The one-dimensional soft-Coulomb model of [He–H–H–H]⁺

Four electrons on a continuous line repel by w(r) = 1/√(r² + 1), in atomic units. Fixed nuclei of charges 2, 1, 1 and 1 at x = −2.25, −0.75, 0.75 and 2.25 attract each with v(x) = −2/√((x + 2.25)² + 1) − 1/√((x + 0.75)² + 1) − 1/√((x − 0.75)² + 1) − 1/√((x − 2.25)² + 1). E is the lowest singlet, and E′ the lowest triplet. Nuclear repulsion is not included.

Bounds, including those on v and orbital energies, are rounded outwards (lower ones down, upper ones up). Gaps come from the printed numbers.

Cutting the line at ±12 with Neumann conditions can only lower E, and v ≥ −0.441 outside. With one, two, three or four electrons out there, their repulsion dropped and the rest bounded as below, the energy is at least −6.487 − 0.441 = −6.928, −4.999 − 2 × 0.441 = −5.881, −2.820 − 3 × 0.441 = −4.143 or −4 × 0.441 = −1.764. So a lower bound for |x| < 12 holds on the whole line, up to −6.928.

At the nuclei, v(−2.25) = −2 − 1/√3.25 − 1/√10 − 1/√21.25 = −3.088, v(−0.75) = −2/√3.25 − 1 − 1/√3.25 − 1/√10 = −2.980, v(0.75) = −2/√10 − 1/√3.25 − 1 − 1/√3.25 = −2.742 and v(2.25) = −2/√21.25 − 1/√10 − 1/√3.25 − 1 = −2.305. Inside the cuts, orbitals 1 to 4 have energies of at least −2.820, −2.379, −1.916, −1.469. Dropping w gives E ≥ −2 × 2.820 − 2 × 2.379 = −10.398.

A preliminary trial state gives E ≤ −7.45. Bazley's inequality w ≥ P[P(w + c)⁻¹P]⁻¹P − c holds for any projection P and shift c > 0. If P keeps the orbital products with energy under the cutoff −7.45 + 6c, all others stay at or above −7.45, and a finite matrix gives the bound. Projected singly, the pairs in the orbitals (1,1,2,2), even or odd under exchange, would trade means for harmonic means:
pair | number | ⟨w⟩ | 1/⟨1/(w + 0.1)⟩ − 0.1
(1,1) even | 1 | 0.698 | 0.626
(1,2) odd | 3 | 0.542 − 0.121 ≈ 0.421 | 0.381
(1,2) even | 1 | 0.542 + 0.121 ≈ 0.663 | 0.575
(2,2) even | 1 | 0.567 | 0.451
First order is about −10.398 + 0.698 + 3 × 0.421 + 0.663 + 0.567 ≈ −7.207. The cutoff −6.85 keeps 154 singlets and gives −7.465. The best trial state's main configurations in the first eight orbitals have these uncertified weights.
orbitals | energy | in that matrix's lowest state | in the best trial state
(1,1,2,2) | −2 × 2.820 − 2 × 2.379 = −10.398 | 0.7210 | 0.7172
(1,1,2,4) | −2 × 2.820 − 2.379 − 1.469 = −9.488 | 0.1035 | 0.1049
(1,1,2,3) | −2 × 2.820 − 2.379 − 1.916 = −9.935 | 0.0773 | 0.0778
(1,2,2,3) | −2.820 − 2 × 2.379 − 1.916 = −9.494 | 0.0749 | 0.0747
(1,1,3,3) | −2 × 2.820 − 2 × 1.916 = −9.472 | 0.0064 | 0.0066
(1,2,3,3) | −2.820 − 2.379 − 2 × 1.916 = −9.031 | 0.0030 | 0.0032
(1,2,3,4) | −2.820 − 2.379 − 1.916 − 1.469 = −8.584 | 0.0022 | 0.0022
all others | – | 0.0117 | 0.0134

Rayleigh–Ritz with walls at ±12 gives upper bounds, and gaps are relative to w's effect, 2.94.
c | cutoff | Neumann states | lower | upper | gap | time
0.1 | −6.85 | 154 | −7.4650 | −7.4549 | 0.34% | 80 ms
0.3 | −5.65 | 494 | −7.4595 | −7.4559 | 0.12% | 0.20 s
0.5 | −4.45 | 1272 | −7.4578 | −7.4562 | 0.054% | 0.87 s
So −7.4578 ≤ E ≤ −7.4562. Removing electrons in turn (the least spin is lowest, by Lieb–Mattis) leaves [He–H–H–H]²⁺ in [−6.48527, −6.48431], costing 0.97093 to 0.97349, then [He–H–H–H]³⁺ in [−4.99888, −4.99887], costing 1.48543 to 1.48640, then [He–H–H–H]⁴⁺ in [−2.81947, −2.81946], costing 2.17940 to 2.17942.

The same method encloses the other state.
state | bound without w (inside the cuts) | main orbitals and weight | lower | upper | minus E
lowest triplet | −9.935 | (1,1,2,3), 74% | −7.1978 | −7.1938 | [0.2584, 0.2640]

Moving the four nuclei gives:
spacings | nuclear repulsion | that plus E | E′ − E
0.5, 0.5, 0.5 | 4w(0.5) + 3w(1) + 2w(1.5) = 6.8084 | [−2.3953, −2.3923] | [0.3715, 0.3815]
1, 1, 1 | 4w(1) + 3w(2) + 2w(3) = 4.8025 | [−3.5050, −3.5003] | [0.3537, 0.3635]
1.5, 1.5, 1.5 | 4w(1.5) + 3w(3) + 2w(4.5) = 3.60134 | [−3.8565, −3.8548] | [0.2584, 0.2640]
2, 2, 2 | 4w(2) + 3w(4) + 2w(6) = 2.8453 | [−3.9287, −3.9237] | [0.1553, 0.1658]
3, 3, 3 | 4w(3) + 3w(6) + 2w(9) = 1.9790 | [−3.8433, −3.8374] | [0.0393, 0.0518]
So along this path the total has a local minimum between (1.5, 1.5, 1.5) and (3, 3, 3).